Energy bounds for the spin-½ XX chain with random bonds

An infinite chain has spins Sₙ of length ½ (ħ = 1). A bond of type A adds 0.25 (SˣₙSˣₙ₊₁ + SʸₙSʸₙ₊₁) to H, and one of type B adds SˣₙSˣₙ₊₁ + SʸₙSʸₙ₊₁. Each bond is independently A with probability 3/4. Bound the ground-state energy per site, e.

Bounds are rounded outwards (lower ones down, upper ones up). Gaps and percentages come from the printed numbers.

Share each term equally among the windows of three spins that hold it. H is the sum of the windows' operators, so e is at least the mean of their lowest levels.

bonds | frequency | operator | lowest level
AA | 9/16 | 0.125 (Sˣ₁Sˣ₂ + Sʸ₁Sʸ₂) + 0.125 (Sˣ₂Sˣ₃ + Sʸ₂Sʸ₃) | −√2/16 ≈ −0.0884
AB | 3/16 | 0.125 (Sˣ₁Sˣ₂ + Sʸ₁Sʸ₂) + 0.5 (Sˣ₂Sˣ₃ + Sʸ₂Sʸ₃) | −√17/16 ≈ −0.2577
BA | 3/16 | 0.5 (Sˣ₁Sˣ₂ + Sʸ₁Sʸ₂) + 0.125 (Sˣ₂Sˣ₃ + Sʸ₂Sʸ₃) | −√17/16 ≈ −0.2577
BB | 1/16 | 0.5 (Sˣ₁Sˣ₂ + Sʸ₁Sʸ₂) + 0.5 (Sˣ₂Sˣ₃ + Sʸ₂Sʸ₃) | −√2/4 ≈ −0.3536

So e ≥ −0.1685.

On four spins equal shares give −0.1719. Shares may depend on the word, if they still add up along the chain. These optimized and rounded ones do better:

bonds | frequency | operator | lowest level
AAA | 27/64 | 0.05 (Sˣ₁Sˣ₂ + Sʸ₁Sʸ₂) + 0.15 (Sˣ₂Sˣ₃ + Sʸ₂Sʸ₃) + 0.05 (Sˣ₃Sˣ₄ + Sʸ₃Sʸ₄) | −√13/40 ≈ −0.0901
AAB | 9/64 | 0.05 (Sˣ₁Sˣ₂ + Sʸ₁Sʸ₂) + 0.1 (Sˣ₂Sˣ₃ + Sʸ₂Sʸ₃) + 0.1 (Sˣ₃Sˣ₄ + Sʸ₃Sʸ₄) | −√13/40 ≈ −0.0901
ABA | 9/64 | 0.1 (Sˣ₁Sˣ₂ + Sʸ₁Sʸ₂) + 0.8 (Sˣ₂Sˣ₃ + Sʸ₂Sʸ₃) + 0.1 (Sˣ₃Sˣ₄ + Sʸ₃Sʸ₄) | −√17/10 ≈ −0.4123
ABB | 3/64 | 0.1 (Sˣ₁Sˣ₂ + Sʸ₁Sʸ₂) + 0.55 (Sˣ₂Sˣ₃ + Sʸ₂Sʸ₃) + 0.35 (Sˣ₃Sˣ₄ + Sʸ₃Sʸ₄) | −√202/40 ≈ −0.3553
BAA | 9/64 | 0.1 (Sˣ₁Sˣ₂ + Sʸ₁Sʸ₂) + 0.1 (Sˣ₂Sˣ₃ + Sʸ₂Sʸ₃) + 0.05 (Sˣ₃Sˣ₄ + Sʸ₃Sʸ₄) | −√13/40 ≈ −0.0901
BAB | 3/64 | 0.1 (Sˣ₁Sˣ₂ + Sʸ₁Sʸ₂) + 0.05 (Sˣ₂Sˣ₃ + Sʸ₂Sʸ₃) + 0.1 (Sˣ₃Sˣ₄ + Sʸ₃Sʸ₄) | −√17/40 ≈ −0.1031
BBA | 3/64 | 0.35 (Sˣ₁Sˣ₂ + Sʸ₁Sʸ₂) + 0.55 (Sˣ₂Sˣ₃ + Sʸ₂Sʸ₃) + 0.1 (Sˣ₃Sˣ₄ + Sʸ₃Sʸ₄) | −√202/40 ≈ −0.3553
BBB | 1/64 | 0.35 (Sˣ₁Sˣ₂ + Sʸ₁Sʸ₂) + 0.3 (Sˣ₂Sˣ₃ + Sʸ₂Sʸ₃) + 0.35 (Sˣ₃Sˣ₄ + Sʸ₃Sʸ₄) | −√58/20 ≈ −0.3808

So e ≥ −0.1655.

From above, cut the chain into blocks in symmetrized ground states, so that cut bonds average to zero. For example, open blocks have ground energies −0.125 for A, −0.500 for B, −0.280 for AAA, −0.637 for AAB, −0.559 for ABA, −0.800 for ABB, −1.008 for BAB and −1.118 for BBB. Cuts chosen from left to right, each after seeing the bonds of the longest allowed block and the next bond, give e ≤ −0.132 for blocks of up to 2 spins, −0.145 for 4, −0.1487 for 6, −0.1501 for 8 and −0.1509 for 10.

In the optimized lower bounds below, each window may pass to the next any operator on their common spins, which can beat the shares printed above. A gap is the distance to −0.1509, as a fraction of |e| ≈ 0.1509.

spins | words | equal shares | gap | optimized | gap | time
3 | 4 | −0.1685 | 12% | −0.1685 | 12% | 0.1 s
4 | 8 | −0.1719 | 14% | −0.165 | 9.3% | 0.6 s
5 | 16 | −0.163 | 8.0% | −0.1581 | 4.8% | 3 s
6 | 32 | −0.164 | 8.7% | −0.1573 | 4.2% | 18 s

Hence −0.1573 ≤ e ≤ −0.1509. The lower bound comes from the optimized windows of six spins in this table, by a separate certificate that is not printed. As an uncertified estimate, a matrix-product state on a typical sample of 1500 bonds has −0.154 per site, which suggests that roughly 48% of this gap is the upper bound's.